The best order of 6 unequal ions in a linear harmonic trap

6 classical particles move on the x axis: 2 of kind A (charge q = 3, trap energy 1.5x²), 3 of kind B (charge q = 4, trap energy 2x²) and 1 of kind C (charge q = 6, trap energy 3x²). A pair at distance r adds qq′/r. Find the order in the ground state, and enclose its energy E₀.

Bounds, including the cost of other orders, are rounded outwards (lower ones down, upper ones up), and the closest rival's energy down and its slack up. Percentages come from the printed bounds.

Clusters first. Write each trap energy as kx²/2. The k total 24, so Lagrange's identity bounds the trap energy below by Σ_pairs kk′r²/48, and each pair can be minimized alone.
pair | number | energy | best r | minimum
AA | 1 | (3/16)r² + 9/r | 2.884 | 4.6802
AB | 6 | (1/4)r² + 12/r | 2.884 | 6.2403
AC | 2 | (3/8)r² + 18/r | 2.884 | 9.3604
BB | 3 | (1/3)r² + 16/r | 2.884 | 8.3203
BC | 3 | (1/2)r² + 24/r | 2.884 | 12.4805
So E₀ ≥ 123.24. The sum of a triple's three such pair energies has the minimum (certified as below) ABA 18.995 (×3), ACA 25.513 (×1), ABB 23.101 (×6), ACB 30.764 (×6), BBB 27.850 (×1), BCB 36.690 (×3). Each pair lies in 4 triples, and dividing the total by 4 gives E₀ ≥ 135.90. The 15 clusters of 4, divided by 6, give 146.07. The 6 clusters of 5, divided by 4, give 154.00.

In a fixed order each pair energy is convex in x′ − x, so it lies above its tangent at trial positions, a constant force qq′/r². The particles then decouple. With G the net force on one from the others, minimizing kx²/2 − Gx gives E ≥ E_trial − Σ (kx − G)²/(2k) for that whole order. Take ABBCBA at −3.4, −2.07, −0.81, 0.58, 2.03, 3.38. For each later particle, a row gives the distance, the pair energy and the force on that particle.
A₁ | 1.33, 9.0226, 6.784 | 2.59, 4.6332, 1.789 | 3.98, 4.5226, 1.136 | 5.43, 2.2099, 0.407 | 6.78, 1.3274, 0.196
B₂ | 1.26, 12.6984, 10.078 | 2.65, 9.0566, 3.418 | 4.1, 3.9024, 0.952 | 5.45, 2.2018, 0.404
B₃ | 1.39, 17.2662, 12.422 | 2.84, 5.6338, 1.984 | 4.19, 2.864, 0.684
C₄ | 1.45, 16.5517, 11.415 | 2.8, 6.4286, 2.296
B₅ | 1.35, 8.8889, 6.584
particle | G | kx | slack
A₁ | −10.312 | −10.2 | 0.0021
B₂ | −8.068 | −8.28 | 0.0056
B₃ | −3.223 | −3.24 | 3.6×10⁻⁵
C₄ | 3.265 | 3.48 | 0.0039
B₅ | 8.174 | 8.12 | 0.00036
A₆ | 10.164 | 10.14 | 9.6×10⁻⁵
The rows' pair energies sum to 21.7157 + 27.8592 + 25.764 + 22.9803 + 8.8889, and the trap adds 53.6096. The minimum for ABBCBA is therefore in [160.805, 160.818].

trial for ABBCBA | lower | upper | gap/E₀
equal spacing 1.4 from −3.5, matched to the equilibrium | 158.9 | 161.3 | 1.5%
equilibrium rounded to 0.1 | 160.06 | 160.89 | 0.52%
equilibrium rounded to 0.01 | 160.805 | 160.818 | 0.0081%
equilibrium rounded to 0.001 | 160.816470 | 160.816536 | 4.1×10⁻⁵%
Measured from the final upper bound, the cluster bounds leave 23%, 15%, 9.2% and 4.2%.

The closest rival, AABCBB, taken at −3.44, −2.24, −1.08, 0.31, 1.74, 3.15, has the unbalanced forces −0.088, 0.113, 0.065, −0.102, −0.055, 0.007, so it can't go below its energy less its slack, 161.269 − 0.006 = 161.263. Certifying all 30 orders (up to reflection) at their equilibria, in interval arithmetic, took 0.04 s. The table has the lowest 14 and the highest two.
rank | order | spacings | E, at least
1 | ABBCBA | 1.34, 1.26, 1.39, 1.45, 1.35 | 160.816528
2 | AABCBB | 1.21, 1.16, 1.39, 1.43, 1.41 | 161.268
3 | ABBCAB | 1.34, 1.25, 1.38, 1.33, 1.28 | 161.339
4 | AACBBB | 1.22, 1.35, 1.38, 1.23, 1.40 | 161.348
5 | ABCBAB | 1.35, 1.45, 1.38, 1.13, 1.27 | 161.383
6 | ABBBCA | 1.33, 1.24, 1.19, 1.41, 1.57 | 161.399
7 | ABACBB | 1.33, 1.14, 1.27, 1.43, 1.41 | 161.478
8 | ABCABB | 1.35, 1.45, 1.26, 1.12, 1.39 | 161.553
9 | AABBCB | 1.20, 1.15, 1.19, 1.40, 1.63 | 161.738
10 | BABCAB | 1.27, 1.13, 1.38, 1.32, 1.28 | 161.90
11 | ACBBAB | 1.57, 1.41, 1.19, 1.12, 1.26 | 161.97
12 | ABABCB | 1.33, 1.12, 1.08, 1.39, 1.63 | 161.99
13 | ABBACB | 1.33, 1.24, 1.08, 1.27, 1.62 | 162.00
14 | BAACBB | 1.26, 1.02, 1.26, 1.42, 1.41 | 162.07
29 | BBBAAC | 1.39, 1.21, 1.06, 0.98, 1.37 | 164.00
30 | BBAABC | 1.38, 1.09, 0.95, 1.07, 1.50 | 164.17
The first equilibrium's energy is at most 160.816529. So 160.816528 ≤ E₀ ≤ 160.816529, and the ground state is ABBCBA. Any inequivalent order costs at least 0.45 more, about 0.28% of E₀.